The order of the low levels of BH₂⁵⁺ (isosceles triangle with apex angle 120°, R = 1 bohr)

Two electrons move in the continuum around fixed nuclei: B and H(2) are each a distance R from H(1), at an angle of 120°, where R = 1. In atomic units Ĥ = h₁ + h₂ + 1/r₁₂, with h = −∇²/2 − 5/r_B − 1/r_H(1) − 1/r_H(2). Energies omit the nuclear repulsion, 1/1 + 5/1 + 5/1.732 ≈ 8.887. The point group is Cs, with B at (0.38, 0, 0), H(1) at (−0.57, −0.33, 0) and H(2) at (−1.32, 0.33, 0). Levels are numbered 1¹A′, 2¹A′, … in each sector. How much of their order can be proved?

Bounds are rounded outwards (lower ones down, upper ones up). Gaps come from the printed numbers.

The states of h below −1.93 are counted by the eigenvalues above 1 of its Birman–Schwinger kernel. Expanding that in 1518 Sturmians, with a bound on the rest, shows that eigenvalue number 15 is at most 0.945, so there are only 14: 10×a′ + 4×a″. Gaussian orbitals |i⟩ approximate those, and 11×a′ + 4×a″ more allow for correlation. Bounds on their residuals prove h ≥ Σ eᵢ|i⟩⟨i| − 1.93(1 − P), where P projects on all 29. These are the main ones used below, with their radius about the centre of charge, their mean inverse distance from each kind of centre (which shows where they sit) and their e:

orbital | √⟨r²⟩ | ⟨1/r_B⟩ | ⟨1/r_H(1)⟩ | ⟨1/r_H(2)⟩ | e
1a′ | 0.506 | 5.00 | 1.01 | 0.58 | −14.096
2a′ | 0.917 | 1.25 | 1.77 | 0.97 | −5.531
3a′ | 1.06 | 1.29 | 0.90 | 0.63 | −4.555
1a″ | 1.05 | 1.30 | 0.88 | 0.57 | −4.512
4a′ | 1.4 | 1.31 | 0.64 | 0.44 | −4.176
5a′ | 1.6 | 0.84 | 0.90 | 1.35 | −3.244

Without repulsion a configuration has its bare energy, the sum of its e. A state with an electron outside P is only known to lie above −14.096 − 1.93 = −16.026, a ceiling on every bound from these orbitals. Bazley's projection restores part of the repulsion: by Cauchy–Schwarz, 1/r₁₂ is at least the operator that is (Q r₁₂ Q)⁻¹ on a set Q of configurations and 0 elsewhere, so that replacement lowers every level. Here Q holds all 841 products, and the true Ĥ in the same space gives upper bounds (19 s). Each gap is relative to the level's distance below the one-electron ion at −14.084.

level | leading configuration (uncertified) | its bare energy | lower | upper | gap
1¹A′ | (1a′)² 98% | −14.096 − 14.096 = −28.192 | −25.425 | −25.194 | 2.1%
1³A′ | 1a′ 2a′ 98% | −14.096 − 5.531 = −19.627 | −18.624 | −18.602 | 0.49%
2¹A′ | 1a′ 2a′ 95% | −14.096 − 5.531 = −19.627 | −18.507 | −18.461 | 1.1%
2³A′ | 1a′ 3a′ 96% | −14.096 − 4.555 = −18.651 | −17.571 | −17.547 | 0.69%
1³A″ | 1a′ 1a″ 97% | −14.096 − 4.512 = −18.608 | −17.512 | −17.486 | 0.76%
3¹A′ | 1a′ 3a′ 94% | −14.096 − 4.555 = −18.651 | −17.477 | −17.436 | 1.2%
1¹A″ | 1a′ 1a″ 95% | −14.096 − 4.512 = −18.608 | −17.414 | −17.369 | 1.4%
3³A′ | 1a′ 4a′ 97% | −14.096 − 4.176 = −18.272 | −17.279 | −17.257 | 0.69%
4¹A′ | 1a′ 4a′ 94% | −14.096 − 4.176 = −18.272 | −17.154 | −17.106 | 1.6%
4³A′ | 1a′ 5a′ 96% | −14.096 − 3.244 = −17.340 | −16.627 | −16.587 | 1.6%
5¹A′ | 1a′ 5a′ 93% | −14.096 − 3.244 = −17.340 | −16.564 | −16.500 | 2.6%

The same calculation puts every other level at −16.168 or above, so exactly 6·1 + 5·3 = 21 states lie lower, counting each level's spin and spatial degeneracy. The proved order is 1¹A′ < 1³A′ < 2¹A′ < 2³A′ < 1³A″ < 3¹A′ < 1¹A″ < 3³A′ < 4¹A′ < 4³A′ < 5¹A′. Repulsion puts 1³A″ below 3¹A′, although 1a′ 1a″ starts 0.043 above 1a′ 3a′.

Separate Temple–Lehmann bounds with correlated Gaussians narrow 1¹A′ to [−25.2042936, −25.2042706], 1³A′ to [−18.604643, −18.603866] and 1³A″ to [−17.489877, −17.489338].

Where one configuration makes up at least half of both a triplet and a singlet of the same symmetry, the best of these enclosures test Hund's rule. The means are those of the pure configuration in each spin:

configuration | levels | ⟨r₁₂⟩ | ⟨1/r₁₂⟩ | singlet − triplet | lower level
1a′ 2a′ | 1³A′, 2¹A′ | 1.11, 1.07 | 1.06, 1.25 | [0.096866, 0.143643] | triplet
1a′ 3a′ | 2³A′, 3¹A′ | 1.04, 0.985 | 1.16, 1.34 | [0.070, 0.135] | triplet
1a′ 1a″ | 1³A″, 1¹A″ | 1.03, 0.969 | 1.17, 1.36 | [0.075338, 0.120877] | triplet
1a′ 4a′ | 3³A′, 4¹A′ | 1.14, 1.10 | 1.05, 1.27 | [0.103, 0.173] | triplet
1a′ 5a′ | 4³A′, 5¹A′ | 1.71, 1.69 | 0.746, 0.837 | [0.023, 0.127] | triplet